Anharmonic zero-point energy of FOBr

In dimensionless normal coordinates q ∈ ℝ³, without rotational and Coriolis terms, model FOBr by H = Σωᵢ(pᵢ² + qᵢ²)/2 + V₃ + V₄ + 0.03Σqᵢ⁶, with pᵢ = −i∂ᵢ. In cm⁻¹, ω₁ = 860 (O–F stretch), ω₂ = 624 (O–Br stretch) and ω₃ = 306 (bend), and

V₃ = −59q₁³ + 43q₁²q₂ − 7.6q₁²q₃ − 7q₁q₂² − 12q₁q₂q₃ − 27q₂³ − 26q₂²q₃ − 5.8q₂q₃² − 5.9q₃³,
V₄ = 5.1q₁⁴ − 5.1q₁³q₂ − 3.2(q₁²q₂² + q₁²q₃²) + 1.7q₂⁴ + 3.3q₂³q₃ + 0.34q₂²q₃² + 0.21q₃⁴.

These are the leading terms, rounded, of a fit to B3LYP/def2-TZVPP gradients, and the sextic wall is added by hand. Bound the lowest eigenvalue E. All claims are about this model, not about experiment.

Bounds, including any figure marked "at least", are rounded outwards (lower ones down, upper ones up), and the threshold for t is rounded up. Widths and percentages come from the printed numbers.

The wall is needed. Without it, the potential along q = t(1, 1, 0) is 742t² − 50t³ − 1.5t⁴, negative beyond t = 11.2, so a wave packet moved out there has arbitrarily low energy.

The harmonic ground state has energy 895, plus ¾(5.1 + 1.7 + 0.21) + ¼(−6.4 + 0.34) = 3.7425 from V₄ and 0.16875 from the wall. So E ≤ 898.91125. At second order, V₃'s mean slopes lower this by 92²/1720 + 21.9²/1248 + 25.65²/612 = 6.380, and its three-quantum states by 1.668 (1.012 from q₁³). The result, 890.863, is no bound.

For polynomials Wᵢ(q), ‖(∂ᵢ + Wᵢ)ψ‖² ≥ 0 says that pᵢ² ≥ ∂ᵢWᵢ − Wᵢ². So E ≥ L if the potential plus Σωᵢ(∂ᵢWᵢ − Wᵢ²)/2 − L is a sum of squares. A semidefinite program finds W and a Gram matrix of size 20, which are then made exact and checked. The slack is the distance from L to the best upper bound, 890.975, relative to the 7.94 by which the harmonic state lies above that.

terms in Wᵢ | coefficients | L | slack | time
linear | 12 | 667.8 | 2810% | 100 ms
linear, and qᵢ², qᵢ³ | 18 | 851.0 | 503% | 80 ms
any quadratic (without qᵢ³) | 30 | 855.5 | 447% | 100 ms
cubic in qᵢ and one other mode | 48 | 886.9 | 51% | 100 ms
any cubic | 60 | 890.50 | 6.0% | 200 ms

Ritz's method gives E ≤ 892.60 with up to 2 quanta (10 states), 890.982 with up to 4 quanta (35 states), 890.976 with up to 6 quanta (84 states) and 890.975 with up to 14 quanta (680 states).

The last certificate's largest terms are

W₁ ≈ 0.998q₁ − 0.07 − 0.068q₁² + 0.037q₁q₂ − 0.008q₂q₃
W₂ ≈ 0.999q₂ − 0.043q₂² − 0.035q₂q₃ − 0.019 + 0.017q₁²
W₃ ≈ 0.997q₃ − 0.062 − 0.019q₃² − 0.014q₂² − 0.011q₁²

To first order, −59q₁³ calls for 3·(−59)/2580 = −0.069 as the coefficient of q₁² in W₁; the optimum has −0.068. The dual program is a relaxation: it minimizes the energy over moments of q that obey just these inequalities. The next table gives the fall in L when one Wᵢ alone is kept linear, and uncertified moments for linear W / cubic W / the best Ritz state.

mode | loss | ⟨q⟩ | ⟨q²⟩ | ⟨q⁴⟩
1 (860) | 85 | 0.070 / 0.108 / 0.107 | 0.805 / 0.521 / 0.520 | 30.75 / 0.68 / 0.83
2 (624) | 40 | 0.008 / 0.035 / 0.035 | 0.585 / 0.506 / 0.505 | 20.40 / 0.73 / 0.77
3 (306) | 6.7 | 0.063 / 0.085 / 0.085 | 0.718 / 0.512 / 0.512 | 25.36 / 0.79 / 0.79

Of the first row's slack, the second row (one-mode terms) removes 82%, and the fourth (those and pairs of modes) 98.2%. For this model of FOBr, 890.50 ≤ E ≤ 890.975, a width of 0.053% of E. The harmonic value 895 is too high by at least 4.0, and the second-order one is not excluded. With the wall raised from 0.03, the same methods give [890.90, 891.35] (width 0.45) at 0.09 and [891.74, 892.64] (width 0.90) at 0.3.

Gaps and ratios use the printed bounds unless stated. Intermediate decimals and uncertified values are each rounded from full precision. The final lower bound is the row 'any cubic', and needs its whole certificate, not just the terms printed.